Which excitation classes a density-matrix bound needs: fluoramine (H₂NF), (6e, 6o)

The model geometry is Cs, with these bond lengths in Å: N–F 1.40; each N–H 1.03. Angles: H1–N–H2 104°, H1–N–F 103°. H is the Coulomb Hamiltonian of 6 electrons in the 6 natural orbitals of a ¹A′ CASSCF/def2-SVP solution, with 6 inner orbitals (5 a′, 1 a″) kept full. This finite model is defined by its integrals in double precision, and its lower bounds say nothing about the continuum.

Orbitals (Cs labels; main atomic weights):
1 (a′): σ(N–H); N 2p 53%, H 1s 33%
2 (a″): σ(N–H); N 2p 60%, H 1s 39%
3 (a′): σ(N–F); F 2p 63%, N 2p 33%
4 (a′): σ*(N–F); N 2p 48%, F 2p 31%
5 (a″): σ*(N–H); H 1s 58%, N 2p 34%
6 (a′): σ*(N–H); H 1s 52%, N 2p 21%, non-valence 11%

The determinant Φ with occupations |222000⟩ lies at −154.8341 hartree. E is H's lowest singlet eigenvalue, in millihartree (mEh) from there, and −E will be called the correlation energy. If operators are sorted by whether each index is filled or empty in Φ, which classes tighten the lower bound?

Energy bounds are rounded outwards (lower ones down, upper ones up). The gaps and percentages that follow come from the printed numbers.

⟨H⟩ is linear in the one- and two-electron density matrices (the moments), so its minimum under conditions that every state obeys is a lower bound, here certified in interval arithmetic. The minimizing moments are called the optimum. With annihilators a, occupations n = a†a and their total N, ⟨B†B⟩ ≥ 0 for any linear combination B of monomials aa (D), a†a† (Q) or a†a (G). For aaa (T1) or a†aa (T2), the three-electron terms cancel in ⟨B†B + BB†⟩ ≥ 0. The moments are spin-invariant, and obey the sum rules ⟨X(N − 6)⟩ = ⟨XS_z⟩ = 0 for X = 1 or a†a.

Full CI (95 ¹A′ functions) gives a state Ψ with the leading weights |222000⟩ 0.955, |220200⟩ 0.020, |112011⟩ 0.0080, |202020⟩ 0.0052, |022002⟩ 0.0043, |211110⟩ 0.0016 and occupations 1.978, 1.976, 1.955, 0.046, 0.023, 0.023. Ψ proves E ≤ −90.0759 and is numerically exact, so a lower bound's gap to that is its own slack. DQG gives E ≥ −94.93 in 0.09 s, a gap of 4.8541 mEh, or 5.4% of the correlation energy.

Write o for an annihilator on the filled orbitals 1, 2 and 3, and v for one on the empty 4, 5 and 6. The column Φ has ⟨B†B⟩, or ⟨B†B + BB†⟩, in Φ for a monomial B on distinct spin orbitals. Moments are uncertified. Barring one class of monomials from the B of DQG gives:
class | monomials | Φ | E ≥ without it | factor on the gap
oo (D) | C(6,2) = 15 | 1 | −97.45 | ×1.52
ov (D) | 6×6 = 36 | 0 | −95.35 | ×1.09
vv (D) | C(6,2) = 15 | 0 | −97.47 | ×1.52
o†o† (Q) | C(6,2) = 15 | 0 | −97.20 | ×1.47
o†v† (Q) | 6×6 = 36 | 0 | −95.22 | ×1.06
v†v† (Q) | C(6,2) = 15 | 1 | −97.20 | ×1.47
o†o (G) | 6×6 = 36 | 0 | −102.77 | ×2.62
o†v (G) | 6×6 = 36 | 0 | −343 | ×52.1
v†o (G) | 6×6 = 36 | 1 | −343 | ×52.1
v†v (G) | 6×6 = 36 | 0 | −102.25 | ×2.51

Without vv, the optimum violates D, for example on orbitals 3 [σ(N–F)], 4 [σ*(N–F)] and 6 [σ*(N–H)]. Take B₁ = a₃↓a₃↑, B₂ = a₄↓a₄↑ and B₃ = a₆↓a₆↑.
rounded mean of | Ψ | optimum
B₁†B₁ = n₃↑n₃↓ | 0.975 | 0.975
B₂†B₂ = n₄↑n₄↓ | 0.021 | 0.022
B₃†B₃ = n₆↑n₆↓ | 0.006 | 0.005
B₁†B₂ = a†₃↑a†₃↓a₄↓a₄↑ | −0.140 | −0.146
B₁†B₃ = a†₃↑a†₃↓a₆↓a₆↑ | −0.005 | −0.018
B₂†B₃ = a†₄↑a†₄↓a₆↓a₆↑ | 0.002 | −0.008
For B = B₁ + 5B₂ + 4B₃, the last column gives ⟨B†B⟩ = 0.975 + 25×0.022 + 16×0.005 − 10×0.146 − 8×0.018 − 40×0.008 = −0.319, against 0.236 in Ψ.

Without o†o†, the optimum violates Q, for example on orbitals 1 [σ(N–H)], 3 [σ(N–F)] and 4 [σ*(N–F)]. Take B₁ = a†₄↑a†₄↓, B₂ = a†₃↑a†₃↓ and B₃ = a†₁↑a†₁↓.
rounded mean of | Ψ | optimum
B₁†B₁ = (1−n₄↑)(1−n₄↓) = 1 − n₄↑ − n₄↓ + n₄↑n₄↓ | 0.975 | 0.975
B₂†B₂ = (1−n₃↑)(1−n₃↓) = 1 − n₃↑ − n₃↓ + n₃↑n₃↓ | 0.021 | 0.020
B₃†B₃ = (1−n₁↑)(1−n₁↓) = 1 − n₁↑ − n₁↓ + n₁↑n₁↓ | 0.006 | 0.004
B₁†B₂ = a₄↓a₄↑a†₃↑a†₃↓ = a†₃↑a†₃↓a₄↓a₄↑ | −0.140 | −0.144
B₁†B₃ = a₄↓a₄↑a†₁↑a†₁↓ = a†₁↑a†₁↓a₄↓a₄↑ | −0.014 | −0.042
B₂†B₃ = a₃↓a₃↑a†₁↑a†₁↓ = a†₁↑a†₁↓a₃↓a₃↑ | 0.002 | −0.006
For B = B₁ + 4B₂ + 4B₃, the last column gives ⟨B†B⟩ = 0.975 + 16×0.020 + 16×0.004 − 8×0.144 − 8×0.042 − 32×0.006 = −0.321, against 0.239 in Ψ.

Without o†v, the optimum violates G, for example on orbitals 1, 2 [σ(N–H)], 3 [σ(N–F)], 4 [σ*(N–F)] and 5, 6 [σ*(N–H)]. Take B₁ = a†₅↑a₂↑, B₂ = a†₄↑a₃↑ and B₃ = a†₁↑a₆↑.
rounded mean of | Ψ | optimum
B₁†B₁ = n₂↑(1−n₅↑) = n₂↑ − n₂↑n₅↑ | 0.986 | 0.943
B₂†B₂ = n₃↑(1−n₄↑) = n₃↑ − n₃↑n₄↑ | 0.976 | 0.942
B₃†B₃ = (1−n₁↑)n₆↑ = n₆↑ − n₁↑n₆↑ | 0.009 | 0.057
B₁†B₂ = a†₂↑a₅↑a†₄↑a₃↑ = −a†₂↑a†₄↑a₅↑a₃↑ | 0.007 | 0.001
B₁†B₃ = a†₂↑a₅↑a†₁↑a₆↑ = −a†₁↑a†₂↑a₆↑a₅↑ | −0.020 | −0.225
B₂†B₃ = a†₃↑a₄↑a†₁↑a₆↑ = −a†₁↑a†₃↑a₆↑a₄↑ | −0.014 | −0.231
For B = B₁ + B₂ + 3B₃, the last column gives ⟨B†B⟩ = 0.943 + 0.942 + 9×0.057 + 2×0.001 − 6×0.225 − 6×0.231 = −0.336, against 1.853 in Ψ.

Now add one three-index class to DQG. An eigenvalue is the least value of a condition's mean square over B with coefficients of norm 1, here at the DQG optimum (– if above −10⁻⁵).
class | monomials | Φ | eigenvalue | E ≥ | gap closed
ooo (T1) | C(6,3) = 20 | 1 | – | −94.93 | 0%
oov (T1) | C(6,2)×6 = 90 | 0 | −0.0025 | −92.09 | 59%
ovv (T1) | 6×C(6,2) = 90 | 0 | −0.0029 | −92.48 | 50%
vvv (T1) | C(6,3) = 20 | 1 | – | −94.93 | 0%
o†oo (T2) | 6×C(6,2) = 90 | 0 | −0.00012 | −94.93 | 0%
o†ov (T2) | 6×6×6 = 216 | 0 | −0.0023 | −92.10 | 58%
o†vv (T2) | 6×C(6,2) = 90 | 1 | – | −94.93 | 0%
v†oo (T2) | 6×C(6,2) = 90 | 1 | – | −94.93 | 0%
v†ov (T2) | 6×6×6 = 216 | 0 | −0.0030 | −92.27 | 55%
v†vv (T2) | 6×C(6,2) = 90 | 0 | −0.00026 | −94.92 | 0.2%

Within oov, the DQG optimum violates T1, for example on orbitals 1, 2 [σ(N–H)] and 5 [σ*(N–H)]. Take B₁ = a₅↑a₁↓a₁↑ and B₂ = a₅↑a₂↓a₂↑ (braces are anticommutators).
rounded mean of | Ψ | DQG
{B₁†, B₁} = n₁↑n₁↓n₅↑ + (1−n₁↑)(1−n₁↓)(1−n₅↑) = 1 − n₁↑ − n₁↓ − n₅↑ + n₁↑n₁↓ + n₁↑n₅↑ + n₁↓n₅↑ | 0.0114 | 0.0139
{B₂†, B₂} = n₂↑n₂↓n₅↑ + (1−n₂↑)(1−n₂↓)(1−n₅↑) | 0.0017 | 0.0005
{B₁†, B₂} = [n₅↑ + (1−n₅↑)]a†₁↑a†₁↓a₂↓a₂↑ = a†₁↑a†₁↓a₂↓a₂↑ | 0.0040 | 0.0049
In the last column the cross term's size exceeds the Cauchy–Schwarz limit √(0.0139×0.0005) = 0.0026. For B = B₁ − 2B₂, ⟨B†B + BB†⟩ = 0.0139 + 4×0.0005 − 4×0.0049 = −0.0037, against 0.0022 in Ψ. Alone, this 2×2 block gives E ≥ −94.87, closing 1.2% of the gap.

Two classes in the same B also bring their cross terms. The best six of the 21 pairs within T1 or T2:
pair | their separate shares | E ≥ | gap closed
o†ov with v†ov | 58% and 55% | −91.549 | 70%
o†oo with v†ov | 0% and 55% | −91.591 | 69%
o†ov with v†vv | 58% and 0.2% | −91.609 | 68%
o†vv with v†ov | 0% and 55% | −91.668 | 67%
o†ov with v†oo | 58% and 0% | −91.687 | 67%
oov with vvv | 59% and 0% | −91.697 | 67%

Across o†ov and v†ov, the DQG optimum violates T2, for example on orbitals 3 [σ(N–F)], 4 [σ*(N–F)] and 6 [σ*(N–H)]. Take B₁ = n₄↑a₃↑, B₂ = a†₄↓a₄↑a₃↓, B₃ = a†₃↓a₆↓a₃↑ and B₄ = a†₆↑a₄↑a₃↑, with {B₂†, B₃} = 0.
rounded mean of | Ψ | DQG
{B₁†, B₁} = n₃↑n₄↑ + (1−n₃↑)n₄↑ = n₄↑ | 0.02287 | 0.02366
{B₂†, B₂} = n₃↓n₄↑(1−n₄↓) + (1−n₃↓)(1−n₄↑)n₄↓ | 0.00350 | 0.00200
{B₃†, B₃} = n₃↑(1−n₃↓)n₆↓ + (1−n₃↑)n₃↓(1−n₆↓) | 0.00183 | 0.00091
{B₄†, B₄} = n₃↑n₄↑(1−n₆↑) + (1−n₃↑)(1−n₄↑)n₆↑ | 0.00151 | 0.00035
{B₁†, B₂} = a†₄↓a₄↑a₃↓a†₃↑a†₄↑a₄↑ = −a†₃↑a†₄↓a₄↑a₃↓ | 0.00126 | 0.00098
{B₁†, B₃} = [n₃↑n₄↑ + (1−n₃↑)n₄↑]a†₃↓a₆↓ = n₄↑a†₃↓a₆↓ | −0.00012 | 0.00003
{B₁†, B₄} = (1 − n₃↑)a†₆↑a₄↑ | 0.00232 | 0.00240
{B₂†, B₄} = −[n₄↑ + (1−n₄↑)]a†₃↓a†₆↑a₄↓a₃↑ = −a†₃↓a†₆↑a₄↓a₃↑ | 0.00050 | 0.00051
{B₃†, B₄} = −[n₃↑ + (1−n₃↑)]a†₆↑a†₆↓a₄↑a₃↓ = −a†₆↑a†₆↓a₄↑a₃↓ | −0.00002 | 0.00029
For B = B₁ + 2B₂ + 3B₃ − 9B₄, the last column gives ⟨B†B + BB†⟩ = 0.02366 + 4×0.00200 + 9×0.00091 + 81×0.00035 + 4×0.00098 + 6×0.00003 − 18×0.00240 − 36×0.00051 − 54×0.00029 = −0.00492, against 0.12129 in Ψ. Alone, this 4×4 block gains next to nothing.

Across o†oo and v†ov, the DQG optimum violates T2, for example on orbitals 1, 2 [σ(N–H)] and 5, 6 [σ*(N–H)]. Take B₁ = a†₁↓a₂↑a₁↑ and B₂ = a†₅↓a₆↑a₁↑.
rounded mean of | Ψ | DQG
{B₁†, B₁} = n₁↑(1−n₁↓)n₂↑ + (1−n₁↑)n₁↓(1−n₂↑) = n₁↓ − n₁↑n₁↓ + n₁↑n₂↑ − n₁↓n₂↑ | 0.0018 | 0.0012
{B₂†, B₂} = n₁↑(1−n₅↓)n₆↑ + (1−n₁↑)n₅↓(1−n₆↑) | 0.0021 | 0.0003
{B₁†, B₂} = [n₁↑ + (1−n₁↑)]a†₂↑a†₅↓a₆↑a₁↓ = a†₂↑a†₅↓a₆↑a₁↓ | 0.0011 | 0.0014
In the last column the cross term's size exceeds the Cauchy–Schwarz limit √(0.0012×0.0003) = 0.0006. For B = B₁ − B₂, ⟨B†B + BB†⟩ = 0.0012 + 0.0003 − 2×0.0014 = −0.0013, against 0.0017 in Ψ. Alone, this 2×2 block gives E ≥ −94.91, closing 0.4% of the gap.

From the best pair, classes are added according to the eigenvalue that they expose at the last optimum.
added | eigenvalue | spin-adapted operators | E ≥ | gap over −E | DQG gap closed | seconds
o†ov, v†ov | −0.0031 | 162 | −91.549 | 1.6% | 70% | 0.1
o†vv | −0.00057 | 198 | −91.135 | 1.2% | 78% | 0.3
o†oo | −0.00041 | 234 | −90.586 | 0.57% | 89% | 0.4
v†oo | −0.00021 | 270 | −90.343 | 0.30% | 94% | 0.5
v†vv | −0.00010 | 306 | −90.2176 | 0.16% | 97% | 0.6
ooo, oov, ovv, vvv | not calculated | 396 | −90.2173 | 0.16% | 97% | 0.5

With 41% of the operators, o†ov and v†ov bring 72% of what all of T1 and T2 bring.